Handy–Bessis bounds for a linear rotor in the potential −4 cos³θ − 4 cos⁴θ + 40 cos⁶θ, with M = 2

A linear rigid rotor at an angle θ to a field has H = J² + V, with V = −4 cos³θ − 4 cos⁴θ + 40 cos⁶θ, in units of its rotational constant. Its angular momentum about the field is M = 2, and J is not truncated. Bound the lowest level of this sector, E₀.

Bounds, including derived ones, are rounded outwards (lower ones down, upper ones up). Widths and widening factors come from the printed numbers.

Let z = cos θ, with a prime for d/dz. The lowest state has no node, so μₜ = ∫zᵗ Gψ dz, with G = (1 − z²), are the moments of a positive measure. For a test function Gh, (H − E)Gh = GR with
  R = (z² − 1)h″ + 6zh′ + (40z⁶ − 4z⁴ − 4z³ + 6 − E)h.
At E = E₀, ∫GRψ dz = 0. Taking h = zᵗ gives
  40μₜ₊₆ − 4μₜ₊₄ − 4μₜ₊₃ + [(t + 2)(t + 3) − E]μₜ − t(t − 1)μₜ₋₂ = 0
With μ₀ = 1, in terms of E, μ₁, μ₂, μ₃, μ₄ and μ₅,
  μ₆ = −0.15 + 0.025E + 0.1μ₃ + 0.1μ₄
  μ₇ = −0.3μ₁ + 0.025Eμ₁ + 0.1μ₄ + 0.1μ₅
  μ₈ = (14 + E − 200μ₂ + 10Eμ₂ + 4μ₃ + 4μ₄ + 40μ₅)/400
  μ₉ = (−6 + E + 48μ₁ + Eμ₁ − 296μ₃ + 10Eμ₃ + 8μ₄ + 4μ₅)/400

Their Hankel matrix must be positive, also when weighted by 1 − z². For instance,
  μ₄μ₆ − μ₅² = −0.15μ₄ + 0.025Eμ₄ + 0.1μ₃μ₄ + 0.1μ₄² − μ₅² ≥ 0
Where that fails, some h has R > 0, which the integral above forbids at E₀. At E = 5.5,
  h = 1
  h′ = 0
  h″ = 0
  R = 40z⁶ − 4z⁴ − 4z³ + 0.5
R is positive for −1 < z < 1, with minimum 0.30 at z ≈ 0.428. As h > 0 too, the local energy E + R/h exceeds E, and E₀ > 5.5 (Barta).
At E = 6.34,
  h = −z⁶ − 30z⁵ − 100z⁴ + 20z³ − 44z² + 30z + 250
  h′ = −6z⁵ − 150z⁴ − 400z³ + 60z² − 88z + 30
  h″ = −30z⁴ − 600z³ − 1200z² + 120z − 88
  R = −40z¹² − 1200z¹¹ − 3996z¹⁰ + 924z⁹ − 1240z⁸ + 1520z⁷ + 10030.34z⁶ − 1433.8z⁵ − 4656z⁴ + 73.2z³ + 598.96z² + 49.8z + 3
R is positive for −1 < z < 1, with minimum 1.9 at z ≈ −0.0431. Also h > 0, so E₀ > 6.34.
At E = 8,
  h = z² − 1.1
  h′ = 2z
  h″ = 2
  R = 40z⁸ − 48z⁶ − 4z⁵ + 4.4z⁴ + 4.4z³ + 12z² + 0.2
R is positive for −1 < z < 1, with minimum 0.20 at z = 0. Here h < 0, so the local energy E + R/h is below E, and E₀ < 8.
At E = 6.7,
  h = z⁴ − 0.1z³ + 0.6z² − 0.2z − 2
  h′ = 4z³ − 0.3z² + 1.2z − 0.2
  h″ = 12z² − 0.6z + 1.2
  R = 40z¹⁰ − 4z⁹ + 20z⁸ − 11.6z⁷ − 82z⁶ − 1.6z⁵ + 44.1z⁴ + 5.67z³ − 4.02z² − 0.46z + 0.2
R is positive for −1 < z < 1, with minimum 0.057 at z ≈ 0.209. Here h < 0, so the local energy E + R/h is below E, and E₀ < 6.7.
The table has the best bounds found as more moments are used, each with an exactly checked h. Diagonalization guides the search for E. The interval's width is relative to the first excitation energy in this sector, E₁ − E₀ ≈ 7.51.

moments up to | matrix size | E₀ | width | seconds
z⁶ | 4 | [5.7, 46.2] | 5.4 | 0.05
z⁸ | 5 | [5.98, 7.6] | 0.22 | 0.04
z¹⁰ | 6 | [6.30, 6.62] | 0.043 | 0.05
z¹² | 7 | [6.38, 6.525] | 0.019 | 0.06
z¹⁴ | 8 | [6.470, 6.485] | 0.0020 | 0.06
z¹⁶ | 9 | [6.4784, 6.4819] | 4.7×10⁻⁴ | 0.07
z²⁰ | 11 | [6.479496, 6.479575] | 1.1×10⁻⁵ | 0.1
z²⁴ | 13 | [6.4795433, 6.4795449] | 2.1×10⁻⁷ | 0.2

With moments up to z¹⁰: leaving out the matrix weighted by 1 − z² widens the interval to [5.98, 6.62], by a factor of 2.0.

E₀ is concave in the coefficient of z⁶ in V, with slope ⟨z⁶⟩. The same method gives E₀ ≥ 6.3971576 at 34 and E₀ ≥ 6.5560312 at 46. The chords to E₀ ≤ 6.4795449 at 40 put ⟨z⁶⟩ in [0.01274, 0.01374], and diagonalization gives 0.01321.

Perturbation theory about the free rotor multiplies its lowest state by 1 + h₁ + h₂ + …, with
  h₁ = (77z − 156z² + 77z³ − 182z⁴ − 280z⁶)/462
Its partial sums, of the terms as rounded, compare with the best bounds on E₀ as follows.

order | energy term | sum | (sum − nearer bound)/(E₁ − E₀)
0 and 1 | 514/77 ≈ 6.6753 | 6.6753 | 0.026
2 | ≈ −0.3048 | 6.3705 | −0.015
3 | ≈ 0.1768 | 6.5473 | 0.0090
4 | ≈ −0.1114 | 6.4359 | −0.0058
5 | ≈ 0.0719 | 6.5078 | 0.0038
6 | ≈ −0.0464 | 6.4614 | −0.0024

Let E* be the lowest level for M = 3. With test functions (1 − z²)^(3/2) h,
  R = (z² − 1)h″ + 8zh′ + (40z⁶ − 4z⁴ − 4z³ + 12 − E)h
  40μₜ₊₆ − 4μₜ₊₄ − 4μₜ₊₃ + [(t + 3)(t + 4) − E]μₜ − t(t − 1)μₜ₋₂ = 0
  μ₆ = −0.3 + 0.025E + 0.1μ₃ + 0.1μ₄
  μ₇ = −0.5μ₁ + 0.025Eμ₁ + 0.1μ₄ + 0.1μ₅
  μ₈ = (8 + E − 300μ₂ + 10Eμ₂ + 4μ₃ + 4μ₄ + 40μ₅)/400
At E = 11.8,
  h = −z² + 500z + 10000
  h′ = −2z + 500
  h″ = −2
  R = −40z⁸ + 20000z⁷ + 400004z⁶ − 1996z⁵ − 42000z⁴ − 40000z³ − 18.2z² + 4100z + 2002
R is positive for −1 < z < 1, with minimum 1500 at z ≈ −0.197. Also h > 0, so E* > 11.8.
At E = 12.5,
  h = z⁴ + 0.3z² − 0.1z − 1.9
  h′ = 4z³ + 0.6z − 0.1
  h″ = 12z² + 0.6
  R = 40z¹⁰ + 8z⁸ − 8z⁷ − 77.2z⁶ − 0.8z⁵ + 51.5z⁴ + 7.6z³ − 6.75z² − 0.75z + 0.35
R is positive for −1 < z < 1, with minimum 0.041 at z ≈ 0.248. Here h < 0, so the local energy E + R/h is below E, and E* < 12.5.
Moments up to z²⁴ put E* in [12.27789638, 12.27789687], and E* − E₀ in [5.79835148, 5.79835357].